Effective mass along ∇x from the ground state's density, in an orthorhombic lattice with space group Pccn

In the infinite continuum, H = −∇² + (∇²√ρ)/√ρ has ground state √ρ, where

ρ = 1 − 0.15 C₁ − 0.6 C₂ − 0.15 C₃
C₁ = sin x sin y
C₂ = cos x cos y cos z
C₃ = sin y sin 2z

The coordinates are the phases of the reciprocal basis vectors, in which ∇² = ∂x² + 0.75∂y² + 1.25∂z². For small k along ∇x the lowest band is φ|k|². Bound φ = m/m*, which is also a mean-field condensate's superfluid fraction at this density.

Bounds are rounded outwards (lower ones down, upper ones up). Percentages come from the printed numbers.

For periodic u, the state √ρ exp(iκ(x + u)) has energy κ²J, where J = ⟨ρ|∇(x + u)|²⟩ is a mean over the cell. The best u is exact to order κ², so φ = min J. Subdividing the cell proves 0.39 ≤ ρ ≤ 1.61, so φ ≥ 0.39. By Cauchy–Schwarz, any conserved current also gives a lower bound. A uniform one gives φ ≥ 1/⟨1/ρ⟩ ≥ 0.93, and straight streamlines (Leggett) the mean of each line's harmonic mean, φ ≥ 0.94. At fixed x, ρ averages to 1, so no u(x) improves on φ ≤ 1.

Any u has a residual r = ∇·ρ∇(x + u), and correcting it would lower J by exactly ⟨r (−∇·ρ∇)⁻¹ r⟩. Replacing ρ there by its extremes puts the minimum between J − R/0.39 and J − R/1.61, where R = ⟨r (−∇²)⁻¹ r⟩. These twelve waves are needed, with −∇²f = tf:

wave | t | mean square
f₁ = cos x sin y | 1.75 | 1/4
f₂ = sin x cos y cos z | 3 | 1/8
f₃ = sin 2x | 4 | 1/2
f₄ = sin 2y cos z | 4.25 | 1/4
f₅ = sin x sin 2y sin z | 5.25 | 1/8
f₆ = cos x sin 2z | 6 | 1/4
f₇ = sin 2x cos 2y | 7 | 1/4
f₈ = cos 2x sin 2y cos z | 8.25 | 1/8
f₉ = sin 2x cos 2z | 9 | 1/4
f₁₀ = cos x cos 2y sin 2z | 9 | 1/8
f₁₁ = sin 2x cos 2y cos 2z | 12 | 1/8
f₁₂ = sin x sin 2y sin 3z | 15.25 | 1/8

∇x·∇C₁ = f₁, ∇x·∇C₂ = −f₂ and ∇x·∇C₃ = 0. So u = 0 has r = −0.15 f₁ + 0.6 f₂ and R = 0.15²×(1/4)/1.75 + 0.6²×(1/8)/3 ≈ 0.018214, giving 0.953 ≤ φ ≤ 0.989. Next vary u in f₁ and f₂.

−∇·(C₁∇f₁) = (1/2) f₃ − (7/8) f₇
−∇·(C₂∇f₁) = (3/8) f₄ + (7/8) f₈
−∇·(C₃∇f₁) = (1/2) f₆ − (5/4) f₁₀
−∇·(C₁∇f₂) = (11/16) f₄ − (19/16) f₈
−∇·(C₂∇f₂) = (1/4) f₃ + (7/16) f₇ + (9/16) f₉ + (3/4) f₁₁
−∇·(C₃∇f₂) = (5/16) f₅ + (25/16) f₁₂

With coefficients c₁ and c₂, J = 1 + 0.075 c₁ − 0.15 c₂ + 0.4375 c₁² + 0.375 c₂². Near its minimum, u = −0.09 f₁ + 0.2 f₂ has J ≈ 0.98179 and
r = 0.0075 f₁ + 0.02325 f₃ + 0.000375 f₄ + 0.009375 f₅ − 0.00675 f₆ + 0.0643125 f₇ − 0.082875 f₈ + 0.0675 f₉ + 0.016875 f₁₀ + 0.09 f₁₁ + 0.046875 f₁₂.
Then R ≈ 0.000564 (its largest parts being 26% from f₇, 22% from f₉ and 18% from f₈), so 0.9803 ≤ φ ≤ 0.9815. The best u has the symmetry of ∇x·∇ρ, and all such waves up to a cutoff give:

symmetrized waves in u | J ≤ | φ ≥ | φ ≤ | width/(1 − φ) | time
3 with t ≤ 3 | 0.9818 | 0.9803 | 0.9815 | 6.4% | 1 ms
8 with t ≤ 6 | 0.98172 | 0.98047 | 0.98142 | 5.0% | 1 ms
18 with t ≤ 9.75 | 0.98133 | 0.98099 | 0.98125 | 1.4% | 0.9 ms
42 with t ≤ 18 | 0.981189 | 0.981164 | 0.981183 | 0.10% | 1 ms
94 with t ≤ 31 | 0.9811780 | 0.9811765 | 0.9811777 | 0.0064% | 2 ms
209 with t ≤ 53.25 | 0.98117733 | 0.98117727 | 0.98117732 | 0.00027% | 4 ms

So 1.01918376 ≤ m*/m ≤ 1.01918383. Second order in ρ − 1 gives 1 − 0.018214, which is provably too high, by about 3.2% of 1 − φ. Along ∇y, φ lies in [0.9851, 0.9852], so that direction is lighter. Along ∇z, φ lies in [0.9754, 0.9755], so that direction is heavier.

Changing the modulation gives:

ρ | second order | certified φ
1 − 0.075 C₁ − 0.3 C₂ − 0.075 C₃ | 0.9954 | [0.9954, 0.9955]
1 − 0.6 C₂ − 0.15 C₃ | 0.9850 | [0.9845, 0.9846]
1 − 0.15 C₁ − 0.15 C₃ | 0.9968 | [0.9967, 0.9968]
1 − 0.15 C₁ − 0.6 C₂ | 0.9818 | [0.9812, 0.9813]